Free energy of the Ising antiferromagnet on the bilayer trellis lattice with two types of bond

The infinite bilayer trellis lattice has sites A, B, C and D in each cell (x,y). With a bare letter meaning cell 0, the bonds of type 1 are the translates of A–A(1,0), A–B, A–C, A–C(−1,0), B–B(1,0), B–D, B–D(−1,0), C–C(1,0), C–D and D–D(1,0); those of type 2 are the translates of A–C(0,−1) and B–D(0,−1). Each site has a spin + or −, and δᵢⱼ is 1 for equal spins and 0 otherwise. The Boltzmann weight has a factor (10/11)^δᵢⱼ for each bond of type 1 and (1/3)^δᵢⱼ for each bond of type 2. Up to a shift of the energy's zero, that is H = −ΣJσᵢσⱼ with βJ₁ = −0.048 and βJ₂ = −0.549. Z sums these weights on a box of N sites with free boundaries. Bound p = lim (ln Z)/N, which is −βf per site.

Bounds are rounded outwards (lower ones down, upper ones up). Gaps and percentages come from the printed numbers.

The best product state found is uniform. By Gibbs–Bogoliubov, p is at least any state's entropy plus its mean log weight, here ln 2 + (5/4) ln(10/11) + (1/4) ln(1/3), so p ≥ 0.2993.

Order the sites by y, then x, then letter, and write the weight as a product of one factor W per site, which depends on that site and on a few earlier ones, its shield. Summing over the last site turns its W into a number R(shield), and so on backwards, so each site multiplies Z by between min R and max R. Moving a positive factor from some sites in one W to their translates in another leaves p unchanged, and can make R more even. Each site is numbered 0, and its shield 1, 2, … is the first k of its list, but always includes those before the semicolon, with which it interacts.
A: C(−1,0), A(−1,0), C(0,−1); C(1,−1), D(0,−1), D(−1,0), B(−1,0), D(1,−1), C(2,−1), D(2,−1)
B: A, D(−1,0), B(−1,0), D(0,−1); D(1,−1), D(2,−1), C(1,−1), C(−1,0), C(2,−1), D(3,−1)
C: A, C(−1,0); C(1,−1), D(−1,0), B, D(1,−1), C(2,−1), C(−2,0), D(2,−1), C(3,−1)
D: C, B, D(−1,0); D(1,−1), D(2,−1), C(1,−1), C(−1,0), D(−2,0), C(2,−1), D(3,−1)
Shield states are listed up to reversing all spins.

With nothing moved, only the sites that interact with site 0 matter.
A: W = (10/11)^(δ₀₁ + δ₀₂) · (1/3)^δ₀₃, so R(+++) = 100/363 + 1 = 463/363, R(++−) = 100/121 + 1/3 = 421/363, R(+−+) = R(+−−) = 10/33 + 10/11 = 40/33.
B: W = (10/11)^(δ₀₁ + δ₀₂ + δ₀₃) · (1/3)^δ₀₄, so R(++++) = 0.250 + 1 = 1.250, R(+++−) = 0.7513 + 0.3333 ≈ 1.085, R(++−+) = R(+−++) = R(+−−−) = 0.2755 + 0.9091 ≈ 1.185, R(++−−) = R(+−+−) = R(+−−+) = 0.826 + 0.303 = 1.129.
C: W = (10/11)^(δ₀₁ + δ₀₂), so R(++) = 100/121 + 1 = 221/121, R(+−) = 2×10/11 = 20/11.
D: W = (10/11)^(δ₀₁ + δ₀₂ + δ₀₃), so R(+++) = 0.751 + 1 = 1.751, R(++−) = R(+−+) = R(+−−) = 0.8264 + 0.9091 ≈ 1.736.
Hence, rounding outwards, 421/363 × 1.084 × 20/11 × 1.735 ≤ e^(4p) ≤ 463/363 × 1.251 × 221/121 × 1.752, and 0.344 ≤ p ≤ 0.408.

At k = 3, move factors from 1,3 of A to 0,3 of C.
A: W = (10/11)^(δ₀₁ + δ₀₂) · (1/3)^δ₀₃ · (17/18)^δ₁₃, so R(+++) = 0.2602 + 0.9444 ≈ 1.205, R(++−) = 0.8264 + 0.3333 ≈ 1.160, R(+−+) = 0.286 + 0.859 = 1.145, R(+−−) = 0.909 + 0.303 = 1.212.
B: W = (10/11)^(δ₀₁ + δ₀₂ + δ₀₃) · (1/3)^δ₀₄, so R(++++) = 0.250 + 1 = 1.250, R(+++−) = 0.7513 + 0.3333 ≈ 1.085, R(++−+) = R(+−++) = R(+−−−) = 0.2755 + 0.9091 ≈ 1.185, R(++−−) = R(+−+−) = R(+−−+) = 0.826 + 0.303 = 1.129.
C: W = (10/11)^(δ₀₁ + δ₀₂) · (18/17)^δ₀₃, so R(+++) = 0.875 + 1 = 1.875, R(++−) = 0.826 + 1.059 = 1.885, R(+−+) = R(+−−) = 0.963 + 0.909 = 1.872.
D: W = (10/11)^(δ₀₁ + δ₀₂ + δ₀₃), so R(+++) = 0.751 + 1 = 1.751, R(++−) = R(+−+) = R(+−−) = 0.8264 + 0.9091 ≈ 1.736.
Hence, rounding outwards, 1.144 × 1.084 × 1.871 × 1.735 ≤ e^(4p) ≤ 1.213 × 1.251 × 1.886 × 1.752, and 0.348 ≤ p ≤ 0.404.

At k = 4, move factors from 2,3 of A to 0,4 of A; 1,3 of A to 0,3 of C; 3,4 of A to 2,0 of C; 2,3 of B to 0,2 of D; 2,4 of B to 0,4 of D and 3,4 of B to 2,4 of D.
A: W = (10/11)^(δ₀₁ + δ₀₂) · (1/3)^δ₀₃ · (21/20)^(δ₀₄ − δ₁₃ − δ₂₃) · (40/39)^δ₃₄, so R(++++) = 0.269 + 0.930 = 1.199, R(+++−) = 0.250 + 0.952 = 1.202, R(++−+) = 0.868 + 0.333 = 1.201, R(++−−) = 0.848 + 0.359 = 1.207, R(+−++) = R(+−−−) = 0.311 + 0.888 = 1.199, R(+−+−) = R(+−−+) = 0.289 + 0.909 = 1.198.
B: W = (10/11)^(δ₀₁ + δ₀₂ + δ₀₃) · (1/3)^δ₀₄ · (123/124)^δ₂₃ · (20/21)^δ₂₄ · (37/38)^δ₃₄, so R(++++) = 1.150, R(+++−) = 1.076, R(++−+) = 1.128, R(++−−) = 1.100, R(+−++) = 0.268 + 0.885 = 1.153, R(+−+−) = 0.787 + 0.289 = 1.076, R(+−−+) = 1.120, R(+−−−) = 1.090.
C: W = (10/11)^(δ₀₁ + δ₀₂) · (21/20)^δ₀₃ · (39/40)^δ₀₂, so R(++++) = R(+++−) = 0.846 + 1 = 1.846, R(++−+) = R(++−−) = 0.806 + 1.050 = 1.856, R(+−++) = R(+−+−) = 0.955 + 0.886 = 1.841, R(+−−+) = R(+−−−) = 0.909 + 0.931 = 1.840.
D: W = (10/11)^(δ₀₁ + δ₀₂ + δ₀₃) · (124/123)^δ₀₂ · (21/20)^δ₀₄ · (38/37)^δ₂₄, so R(++++) = 0.817 + 1.027 = 1.844, R(+++−) = 0.757 + 1.050 = 1.807, R(++−+) = R(+−−−) = 0.898 + 0.934 = 1.832, R(++−−) = R(+−−+) = 0.833 + 0.955 = 1.788, R(+−++) = 0.868 + 0.916 = 1.784, R(+−+−) = 0.849 + 0.988 = 1.837.
Hence, rounding outwards, 1.197 × 1.075 × 1.839 × 1.784 ≤ e^(4p) ≤ 1.207 × 1.154 × 1.856 × 1.844, and 0.360 ≤ p ≤ 0.391.

Next, arbitrary moved factors are optimized for each side separately, the lower one by a local search. The upper bound is then the Markov entropy decomposition, which replaces the entropy per site by that of a site given its shield. Gaps are relative to Δ = p − 0.2994, the gain over uniformly random states, which is 0.0750 at the midpoint of the best bounds.
k | shield states | p ≥ | p ≤ | gap/Δ | time
2 | 18 | 0.356 | 0.393 | 49% | 0.1 s
3 | 20 | 0.356 | 0.393 | 49% | 0.1 s
4 | 32 | 0.361 | 0.387 | 35% | 0.1 s
5 | 64 | 0.3731 | 0.3760 | 3.9% | 0.2 s
6 | 128 | 0.3733 | 0.3757 | 3.2% | 0.2 s
7 | 256 | 0.37392 | 0.37491 | 1.3% | 0.3 s
8 | 512 | 0.37414 | 0.37474 | 0.80% | 0.5 s
9 | 1,024 | 0.37433 | 0.37452 | 0.25% | 1 s
10 | 2,048 | 0.374388 | 0.374459 | 0.095% | 4 s

The Bethe approximation, 0.37411, lies 0.37% of Δ below the best lower bound. At k = 8, the upper bound is 0.408 with nothing moved, no better with one-site factors, 0.37478 with pairs, no better with triples and 0.37474 with four-site factors, as with all factors.

The local distribution that attains the k = 10 upper bound has, uncertified, ⟨δᵢⱼ⟩ = 0.474 on type 1 and ⟨δᵢⱼ⟩ = 0.249 on type 2, against 0.500 and 0.500 in the product state. With the weight (1/3)^(δᵢⱼ) changed to w^(δᵢⱼ), w = 20/63 gives p ≤ 0.368501 and w = 7/20 gives p ≤ 0.380641. As p is convex in ln w, with slope (1/2)⟨δᵢⱼ⟩ on type 2, chords to p ≥ 0.374388 prove 0.241 ≤ ⟨δᵢⱼ⟩ ≤ 0.257, averaged over bonds of type 2.